Anticommuting sets for a cluster–Ising model on an infinite decorated chain of four sites per cell

Each site has a spin ½ with Pauli matrices X, Y, Z, and a string is a product of these. H is the sum of h over all shifts of the site numbers by multiples of 4. Enclose the ground-state energy per cell, e₀, for
  (a) h = −X₁Z₂ − Z₃Z₅X₆Z₇Z₈ − Z₂X₃Z₆ − Z₂X₄ − 3X₁X₂ − 2X₂X₃ − 3X₂X₄ − 2X₃X₆
  (b) h = −2X₁Z₂ − Z₃Z₅X₆Z₇Z₈ − 2Z₂X₃Z₆ − 2Z₂X₄ − Y₁Y₂ − 3Y₂Y₃ − Y₂Y₄ − 4Y₃Y₆
  (c) h = −4X₁Z₂ − Z₃Z₅X₆Z₇Z₈ − 2Z₂X₃Z₆ − 4Z₂X₄ + 3Y₁Y₂ + 2Y₂Y₃ + 3Y₂Y₄ + 2Y₃Y₆

Bounds are rounded outwards (lower ones down, upper ones up). Percentages come from the rounded numbers as printed.

(a) Giving each term its own lowest eigenvalue, e₀ ≥ −14. After averaging the state over shifts, a string and its shifts have the same mean. These terms anticommute:
  X₁Z₂ with X₁X₂, X₂X₃, X₂X₄
  Z₃Z₅X₆Z₇Z₈ with X₂X₃, X₃X₆, X₅X₆, X₆X₇, X₆X₈, X₇X₁₀
  Z₂X₃Z₆ with X₁X₂, X₂X₃, X₂X₄, X₃X₆, X₅X₆, X₆X₇, X₆X₈
  Z₂X₄ with X₁X₂, X₂X₃, X₂X₄
  X₃X₆ with X₅Z₆, Z₆X₇Z₁₀, Z₆X₈
A sum Σ aP of mutually anticommuting strings squares to Σ a², so it is at least −√(Σ a²). Splitting the terms into such groups,
  −3X₁X₂ − X₁Z₂ ≥ −√(9 + 1) = −√10
  −2X₂X₃ − Z₂X₄ ≥ −√(4 + 1) = −√5
  −3X₂X₄ − Z₂X₃Z₆ ≥ −√(9 + 1) = −√10
  −2X₃X₆ − Z₃Z₅X₆Z₇Z₈ ≥ −√(4 + 1) = −√5
and e₀ ≥ −2√5 − 2√10 ≥ −10.7967.

Putting a = ⟨P⟩ gives Σ⟨P⟩² ≤ 1 on any such set. These inequalities can be added with weights, even where the sets overlap. The weighted sets
  4 × {X₁Z₂, X₁X₂}
  1 × {X₁Z₂, X₂X₄}
  5 × {Z₂X₄, X₂X₄}
  2 × {Z₂X₃Z₆, X₁X₂}
  3 × {Z₂X₃Z₆, X₂X₃}
  1 × {Z₃Z₅X₆Z₇Z₈, X₂X₃}
  4 × {Z₃Z₅X₆Z₇Z₈, X₃X₆}
add up to 5⟨X₁Z₂⟩² + 5⟨Z₃Z₅X₆Z₇Z₈⟩² + 5⟨Z₂X₃Z₆⟩² + 5⟨Z₂X₄⟩² + 6⟨X₁X₂⟩² + 4⟨X₂X₃⟩² + 6⟨X₂X₄⟩² + 4⟨X₃X₆⟩² ≤ 20. By Cauchy–Schwarz, with each squared coupling divided by its coefficient in that sum,
  ⟨h⟩² ≤ 20·(1/5 + 1/5 + 1/5 + 1/5 + 9/6 + 4/4 + 9/6 + 4/4) = 116,
so e₀ ≥ −2√29 ≥ −10.7704.

For an upper bound, take these blocks side by side (unnormalized, with Z = 1 on ↑), repeated every four sites:
  |↑⟩ + |↓⟩ on site 1, with ⟨X₁⟩ = 1, ⟨Z₁⟩ = 0
  4|↑⟩ + 3|↓⟩ on site 2, with ⟨X₂⟩ = 24/25, ⟨Z₂⟩ = 7/25
  |↑⟩ + |↓⟩ on site 3, with ⟨X₃⟩ = 1, ⟨Z₃⟩ = 0
  |↑⟩ + |↓⟩ on site 4, with ⟨X₄⟩ = 1, ⟨Z₄⟩ = 0
A term's mean is the product of its parts' means in the blocks. This gives ⟨h⟩ = −7/25 − (7/25)·(7/25) − 7/25 − 3·(24/25) − 2·(24/25) − 3·(24/25) − 2·(24/25) = −10.2384.

Hence −10.7704 ≤ e₀ ≤ −10.2384, a gap of 5.2% of the trial energy's depth below the spectrum's mean (at 0). A ring of 12 sites gives −10.309 (uncertified).

(b) Term by term, e₀ ≥ −16. These terms anticommute:
  X₁Z₂ with Y₂Y₃, Y₂Y₄
  Z₃Z₅X₆Z₇Z₈ with Y₂Y₃, Y₇Y₁₀
  Z₂X₃Z₆ with Y₁Y₂, Y₂Y₄, Y₅Y₆, Y₆Y₇, Y₆Y₈
  Z₂X₄ with Y₁Y₂, Y₂Y₃
  Y₃Y₆ with X₅Z₆, Z₆X₇Z₁₀, Z₆X₈
Grouping the terms,
  −2X₁Z₂ − Y₂Y₄ ≥ −√(4 + 1) = −√5
  −Y₁Y₂ − 2Z₂X₄ ≥ −√(1 + 4) = −√5
  −3Y₂Y₃ − Z₃Z₅X₆Z₇Z₈ ≥ −√(9 + 1) = −√10
  −4Y₃Y₆ − 2Z₆X₇Z₁₀ ≥ −√(16 + 4) = −2√5
and e₀ ≥ −4√5 − √10 ≥ −12.1066.

The weighted sets
  5 × {X₁Z₂, Y₂Y₃}
  2 × {Z₂X₄, Y₁Y₂}
  1 × {Z₂X₄, Y₂Y₃}
  2 × {Z₂X₃Z₆, Y₂Y₄}
  2 × {Y₃Y₆, Z₆X₈}
  3 × {Y₃Y₆, Z₆X₇Z₁₀}
  3 × {Z₃Z₅X₆Z₇Z₈, Y₇Y₁₀}
add up to 5⟨X₁Z₂⟩² + 3⟨Z₃Z₅X₆Z₇Z₈⟩² + 5⟨Z₂X₃Z₆⟩² + 5⟨Z₂X₄⟩² + 2⟨Y₁Y₂⟩² + 6⟨Y₂Y₃⟩² + 2⟨Y₂Y₄⟩² + 8⟨Y₃Y₆⟩² ≤ 18. By Cauchy–Schwarz,
  ⟨h⟩² ≤ 18·(4/5 + 1/3 + 4/5 + 4/5 + 1/2 + 9/6 + 1/2 + 16/8) = 651/5,
so e₀ ≥ −11.4106.

For an upper bound, take these blocks side by side, repeated every four sites:
  (1 + 4i)|↑↑↑⟩ + (4 − i)|↑↑↓⟩ + 4|↑↓↑⟩ − 4i|↑↓↓⟩ + 4|↓↑↑⟩ − 4i|↓↑↓⟩ + (−1 − 4i)|↓↓↑⟩ + (−4 + i)|↓↓↓⟩ on sites 1, 2 and 3, with ⟨Y₂⟩ = −32/33, ⟨Z₂⟩ = ⟨Z₃⟩ = ⟨Z₂X₃⟩ = ⟨Z₁X₂Z₃⟩ = 0, ⟨Y₃⟩ = −1, ⟨X₁Z₂⟩ = 8/33, ⟨Y₁Y₂⟩ = 1, ⟨Y₂Y₃⟩ = 32/33
  |↑⟩ − i|↓⟩ on site 4, with ⟨X₄⟩ = ⟨Z₄⟩ = 0, ⟨Y₄⟩ = −1
This gives ⟨h⟩ = −2·(8/33) − 1 − 3·(32/33) − (−32/33)·(−1) − 4·(−1)·(−32/33) = −305/33 ≤ −9.2424.

Hence −11.4106 ≤ e₀ ≤ −9.2424, a gap of 23% of the trial energy's depth below the spectrum's mean (at 0). A ring of 12 sites gives −9.894.

(c) Term by term, e₀ ≥ −21. Grouping the terms,
  −4X₁Z₂ + 3Y₂Y₄ ≥ −√(16 + 9) = −5
  3Y₁Y₂ − 4Z₂X₄ ≥ −√(9 + 16) = −5
  2Y₂Y₃ − Z₃Z₅X₆Z₇Z₈ ≥ −√(4 + 1) = −√5
  2Y₃Y₆ − 2Z₆X₇Z₁₀ ≥ −√(4 + 4) = −2√2
and e₀ ≥ −10 − 2√2 − √5 ≥ −15.0645.

The weighted sets
  4 × {X₁Z₂, Y₂Y₃}
  6 × {Z₂X₄, Y₁Y₂}
  2 × {X₁Z₂, Y₂Y₄}
  4 × {Z₂X₃Z₆, Y₂Y₄}
  1 × {Y₃Y₆, X₅Z₆}
  1 × {Y₃Y₆, Z₆X₈}
  2 × {Z₃Z₅X₆Z₇Z₈, Y₇Y₁₀}
add up to 7⟨X₁Z₂⟩² + 2⟨Z₃Z₅X₆Z₇Z₈⟩² + 4⟨Z₂X₃Z₆⟩² + 7⟨Z₂X₄⟩² + 6⟨Y₁Y₂⟩² + 4⟨Y₂Y₃⟩² + 6⟨Y₂Y₄⟩² + 4⟨Y₃Y₆⟩² ≤ 20. By Cauchy–Schwarz,
  ⟨h⟩² ≤ 20·(16/7 + 1/2 + 4/4 + 16/7 + 9/6 + 4/4 + 9/6 + 4/4) = 1550/7,
so e₀ ≥ −14.8805.

For an upper bound, take these blocks side by side, repeated every four sites:
  (3 − 2i)|↑↑↑⟩ − 4i|↑↑↓⟩ + (−2 + 3i)|↑↓↑⟩ + 4|↑↓↓⟩ − 4i|↓↑↑⟩ + (−3 − 2i)|↓↑↓⟩ + 4|↓↓↑⟩ + (−2 − 3i)|↓↓↓⟩ on sites 1, 2 and 4, with ⟨Y₂⟩ = 21/29, ⟨Z₂⟩ = ⟨Z₁X₂Z₄⟩ = 0, ⟨X₁Z₂⟩ = ⟨Z₂X₄⟩ = 16/29, ⟨Y₁Y₂⟩ = ⟨Y₂Y₄⟩ = −24/29
  |↑⟩ − i|↓⟩ on site 3, with ⟨X₃⟩ = ⟨Z₃⟩ = 0, ⟨Y₃⟩ = −1
This gives ⟨h⟩ = −4·(16/29) − 4·(16/29) + 3·(−24/29) + 2·(21/29)·(−1) + 3·(−24/29) + 2·(−1)·(21/29) = −356/29 ≤ −12.2758.

Hence −14.8805 ≤ e₀ ≤ −12.2758, a gap of 21% of the trial energy's depth below the spectrum's mean (at 0). A ring of 12 sites gives −12.978.